NH₂⁷⁺ as a symmetric line: a lower bound from the local energy of a Jastrow function, built term by term from a shortlist

Two electrons move around these fixed nuclei, with positions (x, y, z) in bohr:
  1: charge 7 at (0, 0, 0)
  2: charge 1 at (0, 0, 0.36)
  3: charge 1 at (0, 0, −0.36)
E is the ground-state energy. In atomic units, without the constant repulsion between the nuclei, H = −∇²/2 + V, where ∇ acts on the coordinates of both electrons, u is the distance between them, and V is 1/u plus the sum over electrons and nuclei of −(charge)/(distance). Write Δ for ∇².
A variational calculation with many Gaussians gives −55.643, a little above E (computed). The task is to prove a lower bound without a basis set.

Terms that are alike share a coefficient, and are written as sums:
  Σ is over all the nuclei
  Σ_A is over nucleus 1
  Σ_B is over nuclei 2 and 3
  Σ_K is over the pairs (1, 2) and (1, 3), 0.36 apart
  Σ_L is over the pair (2, 3), 0.72 apart
  Σ_T is over the triple (1, 2, 3)
Inside a sum, a, b and d are an electron's distances from the first, second and third nucleus. So |∇a| = 1 and Δa = 2/a, and c = ∇a·∇b is the cosine of the angle between the directions to the two nuclei. Also r² = x² + y² + z². A term for one electron stands for its sum over both.
Terms for both electrons depend on u and, inside a sum, on the electrons' distances a₁ and a₂ from the nucleus, on Hylleraas's coordinates s = a₁ + a₂ and t = a₁ − a₂, and on the scalar product h of their positions measured from it. In those terms p = a₁a₂, and c is instead h/p, the cosine of the angle between the electrons. Then
  |∇s|² = 2, |∇t|² = 2, |∇u|² = 2, |∇h|² = (s² + t²)/2, ∇s·∇t = 0, ∇s·∇u = s(1 − c)/u, ∇s·∇h = sc, ∇t·∇u = t(1 + c)/u, ∇t·∇h = −tc, ∇u·∇h = −u, Δs = 2s/p, Δt = −2t/p, Δu = 4/u, Δh = 0.
They may also use g = Σ(1/(0.02 + a²)), with a subscript for the electron.

The local energy of φ = exp(−S) is
  W = Hφ/φ = V + ΔS/2 − |∇S|²/2.
For any state ψ, integration by parts gives ⟨ψ|H − W|ψ⟩ = ∫|∇ψ − ψ∇φ/φ|²/2 ≥ 0, so E ≥ inf W (Barta's inequality). Here S must be finite inside the region. It may have cusps, but no kink across a surface, which would add a delta function to W. W is concave in the coefficients of S, so optimizing them is a convex problem with one constraint for each configuration, and only a few constraints are active. Adding a multiple of f to S changes W at the rate Δf/2 − ∇S·∇f. It can raise the best bound by at most its coefficient times the sum of these rates, weighted by the active constraints' Lagrange multipliers. Limits are for ε → 0⁺. Where W diverges, the constraint is that its leading coefficient is not negative, and the rates are those of that coefficient. The rates use the printed coefficients. Multipliers and optimized values are only computed. The multipliers add up to 1, apart from those where W diverges, and negligible ones are left out. “Proved” means that W ≥ the bound was verified for all configurations by interval arithmetic on boxes, with 1/r as a coordinate far away, and with each pole bounded through its coefficient. In six dimensions that is costly, so only the last S is proved. To keep it affordable, the optimization holds the coefficient of each pole at a nucleus above 0.084, and that of 1/u above 0.15. The proved bound is rounded down, and the gaps and the final percentage come from the printed energies.

Start with S = α Σ_A(a) + β Σ_B(a), a product of orbitals on all the nuclei. W's poles at the nuclei must not be negative, so α ≥ 7 and β ≥ 1. But far away all the ∇a are parallel, so |∇S|² tends to at least 162, and the best bound is only −81. S needs each cusp only near its own nucleus.

The first new term comes from a scan of logarithms and reciprocals of sums over the nuclei, with constants sized from the charges and the variational calculation. Every candidate in turn is added, with all the coefficients roughly optimized, and one is picked by how much of the gap to the computed E it closes, with a penalty for its length. The other candidates shown are sampled afterwards, favouring those that gain, but leaving out any that beat it or nearly tie.

Round 1. About 60 candidates are tried for a term γf, including these:
  f = ln(5 Σ_A(exp(−4a)) + Σ_B(exp(−4a))).
  f = 1/Σ(1/(1 + a)), for which, with m for the sum, ∇m = Σ((−1/(1 + a)²)∇a), Δm = Σ(2/(1 + a)³ − 2/(a(1 + a)²)) and Δf = 2|∇m|²/m³ − Δm/m².
  f = ln(1.5 Σ_A(exp(−8a)) + Σ_B(exp(−8a))).
  f = ln(Σ(1/(1 + a))), for which, with m for the sum, ∇m = Σ((−1/(1 + a)²)∇a), Δm = Σ(2/(1 + a)³ − 2/(a(1 + a)²)) and Δf = Δm/m − |∇m|²/m².
  f = ln(Σ(1/(0.3 + a))), for which, with m for the sum, ∇m = Σ((−1/(0.3 + a)²)∇a), Δm = Σ(2/(0.3 + a)³ − 2/(a(0.3 + a)²)) and Δf = Δm/m − |∇m|²/m².
With all the coefficients optimized again:
  f | best γ | bound
  ln(5 Σ_A(exp(−4a)) + Σ_B(exp(−4a))) | −0.63 | −58.0
  1/Σ(1/(1 + a)) | 10 | −59.1
  ln(1.5 Σ_A(exp(−8a)) + Σ_B(exp(−8a))) | −0.14 | −58.8
  ln(Σ(1/(1 + a))) | −4.5 | −60.2
  ln(Σ(1/(0.3 + a))) | −0.97 | −61.1
Keep ln(5 Σ_A(exp(−4a)) + Σ_B(exp(−4a))), so that S = α Σ_A(a) + β Σ_B(a) + γ ln(5 Σ_A(exp(−4a)) + Σ_B(exp(−4a))).
Refined further, the optimum has γ ≈ −0.634, β ≈ −0.0472 and α ≈ 4.77, and before rounding gives inf W ≈ −58.06 (computed), which leaves a gap of 2.4 to the computed E.
At the optimum, the active constraints are:
  (1) electron 1 at (−0.162, 0, 0.132), 0.21 from nucleus 1; electron 2 at (0.162, 0, −0.131), 0.21 from nucleus 1; u ≈ 0.42: multiplier 1
  (2) electron 1 at (ε, 0, 0), on nucleus 1; electron 2 at (2.2, 0, −0.2), 2.2 from nuclei 1 and 3; u ≈ 2.2: εW → α − 3.65γ − 7 (to three digits), multiplier 4.3
  (3) electron 1 at (ε, 0, 0.36), on nucleus 2; electron 2 at (0.04, 0, −0.16), 0.16 from nucleus 1; u ≈ 0.52: εW → β − 1.79γ − 1 (to three digits), multiplier 0.18

Later terms often gain nothing until others are there, so a larger search, which is not shown, first makes a shortlist. From about 260 simple terms, sized in the same way, it adds many to S, picking each to reduce the mean square of W's shortfall below a goal near the computed E. It then drops the least useful of them until 10 are left, and repeats the adding and dropping twice more.
The later rounds go back to the S of round 1, and only decide in what order to add these terms, and when to stop. Each optimizes roughly with every unused one, then fully with the three that look best, and keeps the best of those. Their pairs are tried too, and the best pair is kept instead if it does clearly better and none of the three gains much alone. Only then are the pairs shown, without near-ties. A few other terms are drawn at random for comparison. They are never kept, and are left out if they nearly tie with the best of the three, or beat it.

Round 2. The shortlist has 10 candidates for a term δf, and these look best:
  f = Σ_A(h/(0.2 + s)), Δf = Σ_A(−2hs/(p(0.2 + s)²) − 2sc/(0.2 + s)² + 4h/(0.2 + s)³).
  f = u, Δf = 4/u.
  f = u/(0.5 + u), Δf = 4/(u(0.5 + u)) − 8/(0.5 + u)² + 4u/(0.5 + u)³.
Others, for comparison:
  f = Σ(t²/((0.5 + s)²(0.5 + u))).
  f = Σ_K(a/(0.5 + b)), Δf = Σ_K(2/(a(0.5 + b)) − 2a/(b(0.5 + b)²) − 2c/(0.5 + b)² + 2a/(0.5 + b)³).
  f = Σ(t²/(0.5 + u)), Δf = Σ(4/(0.5 + u) − 4t²/(p(0.5 + u)) − 4t²(2 + c)/(u(0.5 + u)²) + 4t²/(0.5 + u)³).
With all the coefficients optimized again:
  f | rates at (1), (2), (3) | weighted sum | best δ | bound
  Σ_A(h/(0.2 + s)) | 4.9, 0, 0 | 4.9 | 0.11 | −57.57
  u | −9.0, 0, 0 | −9 | −0.10 | −57.27
  u/(0.5 + u) | −6.7, 0, 0 | −6.7 | −0.19 | −56.98
  Σ(t²/((0.5 + s)²(0.5 + u))) | 1.2, −0.40, −1.5 | −0.79 | no gain (meaning under about 1% of what is left to gain)
  Σ_K(a/(0.5 + b)) | −10.8, 2.33, −1.44 | −1.0 | −0.081 | −57.97
  Σ(t²/(0.5 + u)) | −0.80, −1.6, −1.0 | −7.9 | no gain
Keep u/(0.5 + u), so that S = α Σ_A(a) + β Σ_B(a) + γ ln(5 Σ_A(exp(−4a)) + Σ_B(exp(−4a))) + δu/(0.5 + u).
Refined further, the optimum has δ ≈ −0.183, γ ≈ −0.657, β ≈ −0.0891 and α ≈ 4.68, and before rounding gives inf W ≈ −56.98 (computed), which leaves a gap of 1.3.
At the optimum, the active constraints are:
  (1) electron 1 at (0.063, 0, 0.054), 0.083 from nucleus 1; electron 2 at (0.41, 0, 0.196), 0.44 from nucleus 2; u ≈ 0.37: multiplier 0.77
  (2) electron 1 at (−0.07, 0, 0.17), 0.18 from nucleus 1; electron 2 at (0.07, 0, −0.17), 0.18 from nucleus 1; u ≈ 0.37: multiplier 0.23
  (3) electron 1 at (ε, 0, 0.36), on nucleus 2; electron 2 at (0.04, 0, −0.16), 0.16 from nucleus 1; u ≈ 0.52: εW → β − 1.79γ − 1 (to three digits), multiplier 0.43
  (4) electron 1 at (ε, 0, 0), on nucleus 1; electron 2 at (0.21, 0, 0.14), 0.25 from nucleus 1; u ≈ 0.25: εW → α − 3.65γ − 7 (to three digits), multiplier 0.34

Round 3. The shortlist has nine candidates for a term ηf, and these look best:
  f = Σ_A(t²/(0.3 + s)²), Δf = Σ_A(4/(0.3 + s)² − 4t²/(p(0.3 + s)²) − 4st²/(p(0.3 + s)³) + 12t²/(0.3 + s)⁴).
  f = Σ_A(t²/(0.2 + u)²), Δf = Σ_A(4/(0.2 + u)² − 4t²/(p(0.2 + u)²) − 8t²(2 + c)/(u(0.2 + u)³) + 12t²/(0.2 + u)⁴).
  f = Σ_A(h/(0.2 + s)).
Others, for comparison:
  f = Σ(u²/(1 + s)), Δf = Σ(12/(1 + s) − 4s(1 − c)/(1 + s)² − 2su²/(p(1 + s)²) + 4u²/(1 + s)³).
  f = Σ(u/(0.2 + s)²), Δf = Σ(4/(u(0.2 + s)²) − 4s(1 − c)/(u(0.2 + s)³) − 4su/(p(0.2 + s)³) + 12u/(0.2 + s)⁴).
  f = Σ(h/(1 + s)²), Δf = Σ(−4hs/(p(1 + s)³) − 4sc/(1 + s)³ + 12h/(1 + s)⁴).
With all the coefficients optimized again:
  f | rates at (1), (2), (3), (4) | weighted sum | best η | bound
  Σ_A(t²/(0.3 + s)²) | −5.8, 4.5, 0, −2.4 | −4.2 | −0.033 | −56.93
  Σ_A(t²/(0.2 + u)²) | −31, 6.2, 0, −2.5 | −23 | −0.015 | −56.77
  Σ_A(h/(0.2 + s)) | −5.8, 4.7, 0, 0 | −3.4 | −0.036 | −56.88
  Σ(u²/(1 + s)) | 9.9, −7.6, −0.12, −0.041 | 5.8 | 0.0088 | −56.94
  Σ(u/(0.2 + s)²) | 25, −37, −2.8, −5.5 | 7.7 | no gain
  Σ(h/(1 + s)²) | −3.5, 2.3, 0, 0 | −2.2 | −0.057 | −56.88
Keep Σ_A(t²/(0.2 + u)²), so that S = α Σ_A(a) + β Σ_B(a) + γ ln(5 Σ_A(exp(−4a)) + Σ_B(exp(−4a))) + δu/(0.5 + u) + η Σ_A(t²/(0.2 + u)²).
Refined further, the optimum has η ≈ −0.0148, δ ≈ −0.213, γ ≈ −0.662, β ≈ −0.0739 and α ≈ 4.66, and before rounding gives inf W ≈ −56.77 (computed), which leaves a gap of 1.1.
At the optimum, the active constraints are:
  (1) electron 1 at (−0.14, 0, 0.15), 0.21 from nucleus 1; electron 2 at (0.14, 0, −0.15), 0.21 from nucleus 1; u ≈ 0.41: multiplier 0.64
  (2) electron 1 at (0.043, 0, 0.103), 0.11 from nucleus 1; electron 2 at (0.72, 0, 0.097), 0.73 from nucleus 1; u ≈ 0.68: multiplier 0.36
  (3) electron 1 at (ε, 0, 0), on nucleus 1; electron 2 at (1/ε, 0, 0.1/ε), far away: εW → α − 3.65γ − 7 (to three digits), multiplier 3.7
  (4) electron 1 at (0.04, 0, 0.04), 0.057 from nucleus 1; electron 2 at (0.04 + ε, −0.2ε, 0.04 + 0.1ε), 0.057 from nucleus 1; u → 0: εW → 3.9δ + 0.976 (to three digits), multiplier 1.1

Round 4. The shortlist has eight candidates for a term ζf, and these look best:
  f = Σ_K(1/(0.01 + ab)), Δf = Σ_K(−2a/(b(0.01 + ab)²) − 2b/(a(0.01 + ab)²) − 2c/(0.01 + ab)² + 2a²/(0.01 + ab)³ + 2b²/(0.01 + ab)³ + 4abc/(0.01 + ab)³).
  f = u.
  f = ln(2 Σ_A(exp(−8a)) + Σ_B(exp(−8a))).
Others, for comparison:
  f = Σ_K(b/(0.05 + a)), Δf = Σ_K(2/(b(0.05 + a)) − 2b/(a(0.05 + a)²) − 2c/(0.05 + a)² + 2b/(0.05 + a)³).
  f = Σ(u²/(0.3 + s)), Δf = Σ(12/(0.3 + s) − 4s(1 − c)/(0.3 + s)² − 2su²/(p(0.3 + s)²) + 4u²/(0.3 + s)³).
  f = Σ_B(ln(1 + s + u)), Δf = Σ_B(4/(u(1 + s + u)) + 2s/(p(1 + s + u)) − 4/(1 + s + u)² − 2s(1 − c)/(u(1 + s + u)²)).
With all the coefficients optimized again:
  f | rates at (1), (2), (3), (4) | weighted sum | best ζ | bound
  Σ_K(1/(0.01 + ab)) | 1200, 1100, −7200, 0 | −25000 | −0.000020 | −56.51
  u | −8.5, −1.3, 0, 2.0 | −3.7 | −0.080 | −56.57
  ln(2 Σ_A(exp(−8a)) + Σ_B(exp(−8a))) | 32, 36, −7.6, 0 | 5.3 | 0.058 | −56.52
  Σ_K(b/(0.05 + a)) | 130, 140, −290, 0 | −940 | −0.00032 | −56.56
  Σ(u²/(0.3 + s)) | −18, 1.9, −1.0, 0 | −15 | −0.014 | −56.65
  Σ_B(ln(1 + s + u)) | −7.6, −3.1, 0, 2.3 | −3.5 | −0.060 | −56.64
Keep Σ_K(1/(0.01 + ab)), so that S = α Σ_A(a) + β Σ_B(a) + γ ln(5 Σ_A(exp(−4a)) + Σ_B(exp(−4a))) + δu/(0.5 + u) + η Σ_A(t²/(0.2 + u)²) + ζ Σ_K(1/(0.01 + ab)).
Refined further, the optimum has ζ ≈ −0.0000178, η ≈ −0.0242, δ ≈ −0.213, γ ≈ −0.595, β ≈ −0.0418 and α ≈ 4.82, and before rounding gives inf W ≈ −56.52 (computed), which leaves a gap of 0.88.
At the optimum, the active constraints are:
  (1) electron 1 at (−0.09, 0, 0.16), 0.18 from nucleus 1; electron 2 at (0.09, 0, −0.16), 0.18 from nucleus 1; u ≈ 0.37: multiplier 0.45
  (2) electron 1 at (−0.028, 0, 0.059), 0.065 from nucleus 1; electron 2 at (1.582, 0, −0.197), 1.6 from nuclei 1 and 3; u ≈ 1.6: multiplier 0.46
  (3) electron 1 at (−0.01, 0, 0.07), 0.071 from nucleus 1; electron 2 at (1.11, 0, −0.05), 1.1 from nucleus 1; u ≈ 1.1: multiplier 0.09
  (4) electron 1 at (0.04, 0, 0.04), 0.057 from nucleus 1; electron 2 at (0.04 + ε, −0.2ε, 0.04 + 0.1ε), 0.057 from nucleus 1; u → 0: εW → 3.9δ + 0.976 (to three digits), multiplier 0.93
  (5) electron 1 at (ε, 0, 0.36), on nucleus 2; electron 2 at (0.07, 0, −0.14), 0.16 from nucleus 1; u ≈ 0.50: εW → β − 1.79γ − 3600ζ − 1 (to three digits), multiplier 0.29

Round 5. The shortlist has seven candidates for a term κf, and these look best:
  f = u.
  f = Σ_B(1/(0.03 + a²)), Δf = Σ_B(8a²/(0.03 + a²)³ − 6/(0.03 + a²)²).
  f = ln(2 Σ_A(exp(−8a)) + Σ_B(exp(−8a))).
Another, for comparison:
  f = ln(0.7 Σ_A(exp(−6a)) + Σ_B(exp(−6a))).
With all the coefficients optimized again:
  f | rates at (1), (2), (3), (4), (5) | weighted sum | best κ | bound
  u | −7.6, −9.8, −6.9, 2.0, 0 | −6.7 | −0.089 | −56.35
  Σ_B(1/(0.03 + a²)) | −560, −100, −150, 0, 0 | −310 | −0.00036 | −56.47
  ln(2 Σ_A(exp(−8a)) + Σ_B(exp(−8a))) | 19, −5.7, 1.0, 0, −7.2 | 3.9 | 0.044 | −56.40
  ln(0.7 Σ_A(exp(−6a)) + Σ_B(exp(−6a))) | −10, 7.5, 9.7, 0, −5.5 | −1.8 | −0.012 | −56.50
Keep u, so that S = α Σ_A(a) + β Σ_B(a) + γ ln(5 Σ_A(exp(−4a)) + Σ_B(exp(−4a))) + δu/(0.5 + u) + η Σ_A(t²/(0.2 + u)²) + ζ Σ_K(1/(0.01 + ab)) + κu.
Refined further, the optimum has κ ≈ −0.0889, ζ ≈ −0.0000227, η ≈ −0.0392, δ ≈ −0.168, γ ≈ −0.583, β ≈ −0.0376 and α ≈ 4.88, and before rounding gives inf W ≈ −56.35 (computed), which leaves a gap of 0.71.
At the optimum, the active constraints are:
  (1) electron 1 at (0.097, 0, 0.145), 0.17 from nucleus 1; electron 2 at (0.097, 0, −0.145), 0.17 from nucleus 1; u ≈ 0.29: multiplier 0.49
  (2) electron 1 at (0.001, 0, 0.057), 0.057 from nucleus 1; electron 2 at (0.02/ε, 0, 1/ε), far away: multiplier 0.32
  (3) electron 1 at (0.08, 0, 0.05), 0.094 from nucleus 1; electron 2 at (0.64, 0, 0.15), 0.66 from nucleus 1; u ≈ 0.57: multiplier 0.17
  (4) electron 1 at (0, 0, 0.42), 0.060 from nucleus 2; electron 2 at (0.05, 0, 0.08), 0.094 from nucleus 1; u ≈ 0.34: multiplier 0.02
  (5) electron 1 at (0.04, 0, 0.04), 0.057 from nucleus 1; electron 2 at (0.04 + ε, −0.2ε, 0.04 + 0.1ε), 0.057 from nucleus 1; u → 0: εW → 3.9δ + 1.95κ + 0.976 (to three digits), multiplier 0.58
  (6) electron 1 at (ε, 0, 0.36), on nucleus 2; electron 2 at (0.07, 0, −0.14), 0.16 from nucleus 1; u ≈ 0.50: εW → β − 1.79γ − 3600ζ − 1 (to three digits), multiplier 0.31

Round 6. The shortlist has six candidates for a term νf, and these look best:
  f = ln(2 Σ_A(exp(−8a)) + Σ_B(exp(−8a))).
  f = Σ_L(1/(a² + b²)), Δf = Σ_L(−12/(a² + b²)² + 8a²/(a² + b²)³ + 8b²/(a² + b²)³ + 16abc/(a² + b²)³).
  f = Σ_A(h/(0.2 + s)).
Others, for comparison:
  f = g₁g₂.
  f = Σ(h/(0.3 + s)²), Δf = Σ(−4hs/(p(0.3 + s)³) − 4sc/(0.3 + s)³ + 12h/(0.3 + s)⁴).
  f = Σ_A(ln(0.05 + a)), Δf = Σ_A(2/(a(0.05 + a)) − 1/(0.05 + a)²).
With all the coefficients optimized again:
  f | rates at (1), (2), (3), (4), (5), (6) | weighted sum | best ν | bound
  ln(2 Σ_A(exp(−8a)) + Σ_B(exp(−8a))) | 19, −17, 23, −87, 0, −7.2 | 3.8 | 0.029 | −56.26
  Σ_L(1/(a² + b²)) | 1.7, −60, −22, −9.4, 0, 0 | −22 | −0.0079 | −56.28
  Σ_A(h/(0.2 + s)) | 1.6, −7.0, −5.9, −4.9, 0, 0 | −2.6 | −0.14 | −56.17
  g₁g₂ | 35000, 0, 2700, −160000, 0, 0 | 14000 | 0.0000022 | −56.33
  Σ(h/(0.3 + s)²) | 0.88, 0, −9.7, 0.64, 0, 0 | −1.2 | −0.022 | −56.34
  Σ_A(ln(0.05 + a)) | −27, 55, −8.5, −11, 0, 0 | 2.7 | no gain
Keep Σ_A(h/(0.2 + s)), so that S = α Σ_A(a) + β Σ_B(a) + γ ln(5 Σ_A(exp(−4a)) + Σ_B(exp(−4a))) + δu/(0.5 + u) + η Σ_A(t²/(0.2 + u)²) + ζ Σ_K(1/(0.01 + ab)) + κu + ν Σ_A(h/(0.2 + s)).
Refined further, the optimum has ν ≈ −0.137, κ ≈ −0.187, ζ ≈ −0.0000182, η ≈ −0.0409, δ ≈ −0.118, γ ≈ −0.555, β ≈ 0.0284 and α ≈ 4.95, and before rounding gives inf W ≈ −56.17 (computed), which leaves a gap of 0.53.

Round 7. The shortlist has five candidates for a term τf, and these look best:
  f = Σ_B(1/(0.03 + a²)).
  f = Σ_L(1/(a² + b²)).
  f = Σ_A(t²/(0.3 + s)²).
Another, for comparison:
  f = ln(0.03 Σ_A(exp(−15a)) + Σ_B(exp(−15a))).
With all the coefficients optimized again:
  f | best τ | bound
  Σ_B(1/(0.03 + a²)) | 0.00021 | −56.16
  Σ_L(1/(a² + b²)) | −0.0091 | −56.15
  Σ_A(t²/(0.3 + s)²) | 0.020 | −56.14
  ln(0.03 Σ_A(exp(−15a)) + Σ_B(exp(−15a))) | 0.0013 | −56.16
Some pairs, as τf + ξg:
  f | g | best τ, ξ | bound
  Σ_A(t²/(0.3 + s)²) | Σ_B(1/(0.03 + a²)) | 0.023, 0.00017 | −56.12
  Σ_A(t²/(0.3 + s)²) | Σ_L(1/(a² + b²)) | 0.022, −0.0063 | −56.10
Keep Σ_A(t²/(0.3 + s)²) and Σ_L(1/(a² + b²)), so that S = α Σ_A(a) + β Σ_B(a) + γ ln(5 Σ_A(exp(−4a)) + Σ_B(exp(−4a))) + δu/(0.5 + u) + η Σ_A(t²/(0.2 + u)²) + ζ Σ_K(1/(0.01 + ab)) + κu + ν Σ_A(h/(0.2 + s)) + τ Σ_A(t²/(0.3 + s)²) + ξ Σ_L(1/(a² + b²)).
Refined further, the optimum has ξ ≈ −0.00618, τ ≈ 0.0219, ν ≈ −0.153, κ ≈ −0.205, ζ ≈ −0.0000187, η ≈ −0.0438, δ ≈ −0.108, γ ≈ −0.559, β ≈ 0.0198 and α ≈ 4.91, and before rounding gives inf W ≈ −56.1 (computed), which leaves a gap of 0.46.

Round 8. The shortlist has three candidates for a term θf:
  f = Σ_B(1/(0.03 + a²)).
  f = Σ_A(1/((0.1 + a₁²)(0.1 + a₂²))).
  f = ln(2 Σ_A(exp(−8a)) + Σ_B(exp(−8a))).
Others, for comparison:
  f = Σ_A(h/(0.3 + s)³), Δf = Σ_A(−6hs/(p(0.3 + s)⁴) − 6sc/(0.3 + s)⁴ + 24h/(0.3 + s)⁵).
  f = ln(10 Σ_A(exp(−15a)) + Σ_B(exp(−15a))).
With all the coefficients optimized again:
  f | best θ | bound
  Σ_B(1/(0.03 + a²)) | 0.00053 | −56.07
  Σ_A(1/((0.1 + a₁²)(0.1 + a₂²))) | 0.00074 | −55.93
  ln(2 Σ_A(exp(−8a)) + Σ_B(exp(−8a))) | 0.020 | −56.07
  Σ_A(h/(0.3 + s)³) | no gain
  ln(10 Σ_A(exp(−15a)) + Σ_B(exp(−15a))) | −0.0020 | −56.09
Keep Σ_A(1/((0.1 + a₁²)(0.1 + a₂²))), so that S = α Σ_A(a) + β Σ_B(a) + γ ln(5 Σ_A(exp(−4a)) + Σ_B(exp(−4a))) + δu/(0.5 + u) + η Σ_A(t²/(0.2 + u)²) + ζ Σ_K(1/(0.01 + ab)) + κu + ν Σ_A(h/(0.2 + s)) + τ Σ_A(t²/(0.3 + s)²) + ξ Σ_L(1/(a² + b²)) + θ Σ_A(1/((0.1 + a₁²)(0.1 + a₂²))).
Refined further, the optimum has θ ≈ 0.000744, ξ ≈ −0.0181, τ ≈ 0.0411, ν ≈ −0.113, κ ≈ −0.172, ζ ≈ −0.0000185, η ≈ −0.0425, δ ≈ −0.124, γ ≈ −0.567, β ≈ 0.00603 and α ≈ 4.91, and before rounding gives inf W ≈ −55.933 (computed), which leaves a gap of 0.29.

Round 9. The shortlist has two candidates for a term ωf:
  f = Σ_B(1/(0.03 + a²)).
  f = ln(2 Σ_A(exp(−8a)) + Σ_B(exp(−8a))).
Others, for comparison:
  f = Σ_T(ln(a + b + d)).
  f = Σ_B(t²u/(0.2 + s)²), Δf = Σ_B(4t²(2 + c)/(u(0.2 + s)²) + 4u/(0.2 + s)² − 4t²u/(p(0.2 + s)²) + 4st²(c − 1)/(u(0.2 + s)³) − 4st²u/(p(0.2 + s)³) + 12t²u/(0.2 + s)⁴).
With all the coefficients optimized again:
  f | best ω | bound
  Σ_B(1/(0.03 + a²)) | 0.00033 | −55.921
  ln(2 Σ_A(exp(−8a)) + Σ_B(exp(−8a))) | 0.025 | −55.894
  Σ_T(ln(a + b + d)) | −0.024 | −55.923
  Σ_B(t²u/(0.2 + s)²) | no gain
Keep ln(2 Σ_A(exp(−8a)) + Σ_B(exp(−8a))), so that S = α Σ_A(a) + β Σ_B(a) + γ ln(5 Σ_A(exp(−4a)) + Σ_B(exp(−4a))) + δu/(0.5 + u) + η Σ_A(t²/(0.2 + u)²) + ζ Σ_K(1/(0.01 + ab)) + κu + ν Σ_A(h/(0.2 + s)) + τ Σ_A(t²/(0.3 + s)²) + ξ Σ_L(1/(a² + b²)) + θ Σ_A(1/((0.1 + a₁²)(0.1 + a₂²))) + ω ln(2 Σ_A(exp(−8a)) + Σ_B(exp(−8a))).
Refined further, the optimum has ω ≈ 0.0254, θ ≈ 0.000945, ξ ≈ −0.0212, τ ≈ 0.0579, ν ≈ −0.139, κ ≈ −0.189, ζ ≈ −0.0000171, η ≈ −0.0399, δ ≈ −0.116, γ ≈ −0.695, β ≈ −0.036 and α ≈ 4.68, and before rounding gives inf W ≈ −55.894 (computed), which leaves a gap of 0.25.
At the optimum, the active constraints with the largest multipliers, apart from those where W diverges, are:
  (1) electron 1 at (0.2, 0, −0.16), 0.26 from nucleus 1; electron 2 at (−0.2, 0, 0.16), 0.26 from nucleus 1; u ≈ 0.51: multiplier 0.316
  (2) electron 1 at (0.16, 0, −0.02), 0.16 from nucleus 1; electron 2 at (0.26, 0, 0.28), 0.27 from nucleus 2; u ≈ 0.32: multiplier 0.23
  (3) electron 1 at (0.09, 0, −0.06), 0.11 from nucleus 1; electron 2 at (0.09, 0, 0.06), 0.11 from nucleus 1; u ≈ 0.12: multiplier 0.23
  (4) electron 1 at (0.063, 0, −0.01), 0.064 from nucleus 1; electron 2 at (0.166, 0, 0.24), 0.20 from nucleus 2; u ≈ 0.27: multiplier 0.19

Round 10. The shortlist has one candidate for a term σf:
  f = Σ_B(1/(0.03 + a²)).
Others, for comparison:
  f = ln(0.03 Σ_A(exp(−4a)) + Σ_B(exp(−4a))).
  f = ln(0.03 Σ_A(exp(−8a)) + Σ_B(exp(−8a))).
With all the coefficients optimized again:
  f | best σ | bound
  Σ_B(1/(0.03 + a²)) | 0.00021 | −55.874
  ln(0.03 Σ_A(exp(−4a)) + Σ_B(exp(−4a))) | no gain
  ln(0.03 Σ_A(exp(−8a)) + Σ_B(exp(−8a))) | no gain
Keep Σ_B(1/(0.03 + a²)), so that S = α Σ_A(a) + β Σ_B(a) + γ ln(5 Σ_A(exp(−4a)) + Σ_B(exp(−4a))) + δu/(0.5 + u) + η Σ_A(t²/(0.2 + u)²) + ζ Σ_K(1/(0.01 + ab)) + κu + ν Σ_A(h/(0.2 + s)) + τ Σ_A(t²/(0.3 + s)²) + ξ Σ_L(1/(a² + b²)) + θ Σ_A(1/((0.1 + a₁²)(0.1 + a₂²))) + ω ln(2 Σ_A(exp(−8a)) + Σ_B(exp(−8a))) + σ Σ_B(1/(0.03 + a²)).
Refined further, the optimum has σ ≈ 0.000218, ω ≈ 0.021, θ ≈ 0.000776, ξ ≈ −0.0202, τ ≈ 0.0443, ν ≈ −0.121, κ ≈ −0.176, ζ ≈ −0.0000175, η ≈ −0.0425, δ ≈ −0.122, γ ≈ −0.675, β ≈ −0.0147 and α ≈ 4.69, and before rounding gives inf W ≈ −55.874 (computed), which leaves a gap of 0.23.

With the coefficients rounded one at a time, optimizing the rest again, and with room left for the interval arithmetic,
  S = 4.705 Σ_A(a) − 0.019 Σ_B(a) − 0.671 ln(5 Σ_A(exp(−4a)) + Σ_B(exp(−4a))) − 0.118u/(0.5 + u) − 0.0425 Σ_A(t²/(0.2 + u)²) − 0.00002 Σ_K(1/(0.01 + ab)) − 0.185u − 0.13 Σ_A(h/(0.2 + s)) + 0.05 Σ_A(t²/(0.3 + s)²) − 0.02 Σ_L(1/(a² + b²)) + 0.0008 Σ_A(1/((0.1 + a₁²)(0.1 + a₂²))) + 0.02 ln(2 Σ_A(exp(−8a)) + Σ_B(exp(−8a))) + 0.0002 Σ_B(1/(0.03 + a²))
is proved to give E ≥ −55.9. Without the electrons' repulsion the energy would be −59.93 (computed), so the bound recovers about 94% of what the repulsion adds.